Deep tunnelling of SiD₃ in fluorodisilane

The SiD₃ group of fluorodisilane (SMILES F[SiH2][SiH3]) turns about its Si–Si bond. In cm⁻¹, on 2π-periodic functions,

H = −1.97 d²/dφ² + V, V = 353(1 − cos 3φ)/2.

V was fitted to MP2/def2-TZVPP energies along a relaxed scan, and F = 1.97 comes from the reduced moment of inertia; the rounded numbers define H.

The ground state, of energy E₀, has period 2π/3. The lowest level whose state gains a phase exp(2πi/3) over that angle lies higher by δ. Bound δ without subtracting two energies. All claims are about this model, not about experiment.

Bounds on E₀, δ and the integrals M and R are rounded outwards (lower ones down, upper ones up), but the tabulated q± and ψ± to the nearest. Ratios, percentages and bounds on δ come from the printed numbers.

Put θ = 3φ, let ψ be the ground state, and write M = ∫ψ² dθ and R = ∫ψ⁻² dθ over one period. Write the other state as fψ, with f(θ + 2π) = exp(2πi/3)f(θ). Then δ = min 17.73∫ψ²|f′|²/∫ψ²|f|². Over any period f changes by √3|f|, so by Cauchy–Schwarz 3|f|² ≤ R∫ψ²|f′|², and δ ≥ 53.19/(MR). Since it is one cosine, V rises all the way from θ = 0 to π, and ψ falls. Now try f = 1 + (exp(2πi/3) − 1)t, with t(θ) = R⁻¹∫₀^θ ψ⁻². It has |f|² = 1 − 3t(1 − t), and ψ²t ≤ θ/R up to π, so ∫ψ²|f|² ≥ M − 3π²/R and δ ≤ 53.19/(MR − 3π²).

A rough E₀ is enough. With c = cos θ, exp(2.1c) has local energy 98.3107 − 139.267c + 78.1893c² ≥ 36.2, which is Barta's lower bound. The state cos^8(θ/2) has ⟨c⟩ = 8/9 and energy 17.73·8²/60 + 353/18 ≈ 18.91 + 19.61. So 36.2 ≤ E₀ ≤ 38.6.

Start at the barrier top with ψ = 1, ψ′ = 0, and follow ψ″ = qψ, q = (V − E₀)/17.73, into the well. By Sturm's comparison a larger q makes ψ larger. On 4 steps of 45°, use q₊ = (max V − 36.2)/17.73 or q₋ = (min V − 38.6)/17.73, with values of ψ± at each step's end:

θ | V | q₋ | q₊ | ψ₋ | ψ₊
180° to 135° | 353.0 to 301.3 | 14.82 | 17.87 | 10.3 | 13.8
135° to 90° | 301.3 to 176.5 | 7.778 | 14.95 | 109 | 302
90° to 45° | 176.5 to 51.7 | 0.7386 | 7.913 | 393 | 3260
45° to 0° | 51.7 to 0.0 | −2.177 | 0.8740 | held | 12100

The first entries are cosh(3.849π/4) and cosh(4.227π/4). ψ₋ is held constant from the step on which it would turn down, since the true ψ keeps rising. Integrating exactly, M ≤ 2∫ψ₊² ≤ 9.82×10⁷ and R ≤ 2∫ψ₋⁻² ≤ 0.520, which already proves δ ≥ 1.04×10⁻⁶ cm⁻¹. The table refines the steps, and its starred rows use 38.413 ≤ E₀ ≤ 38.414, from 11 plane waves and a Schur complement.

steps | M | R | δ | upper/lower | time
4 | [349000, 9.82×10⁷] | [0.473, 0.520] | [1.04×10⁻⁶, 0.000323] | 310 | 1 ms
20 | [4740000, 1.58×10⁷] | [0.4741, 0.4790] | [7.02×10⁻⁶, 2.37×10⁻⁵] | 3.4 | 3 ms
100 | [7360000, 1.04×10⁷] | [0.4748, 0.4772] | [1.07×10⁻⁵, 1.53×10⁻⁵] | 1.43 | 9 ms
500 | [8020000, 9550000] | [0.4749, 0.4770] | [1.16×10⁻⁵, 1.40×10⁻⁵] | 1.21 | 30 ms
2500 | [8160000, 9390000] | [0.4750, 0.4769] | [1.18×10⁻⁵, 1.38×10⁻⁵] | 1.17 | 200 ms
2500* | [8251000, 8323000] | [0.476726, 0.476749] | [1.340×10⁻⁵, 1.353×10⁻⁵] | 1.0097 | 200 ms
20000* | [8282000, 8291400] | [0.4767358, 0.4767393] | [1.3456×10⁻⁵, 1.3472×10⁻⁵] | 1.0012 | 1.3 s

At 2500 steps the rough E₀ accounts for 94% of ln(upper/lower). In the end E₀ is known to 0.001 cm⁻¹ and δ to 1.6×10⁻⁸, or 0.12% of itself; subtraction would need both levels to 10 digits (uncertified, it gives 1.3464×10⁻⁵). Half a tunnelling period of the SiD₃ group in fluorodisilane is about 1.2×10⁻⁶ s. Mathieu's deep-well formula 106.38·√(2/π)·s^(3/4)·exp(−4√s), with s = 353/17.73 ≈ 19.9098, gives 1.42×10⁻⁵, or 1.06 times the lower bound.

Gaps and ratios use the printed bounds unless stated. Intermediate decimals and uncertified values are each rounded from full precision. The final bounds are the row with 20000 steps, and the worked staircase is the first row.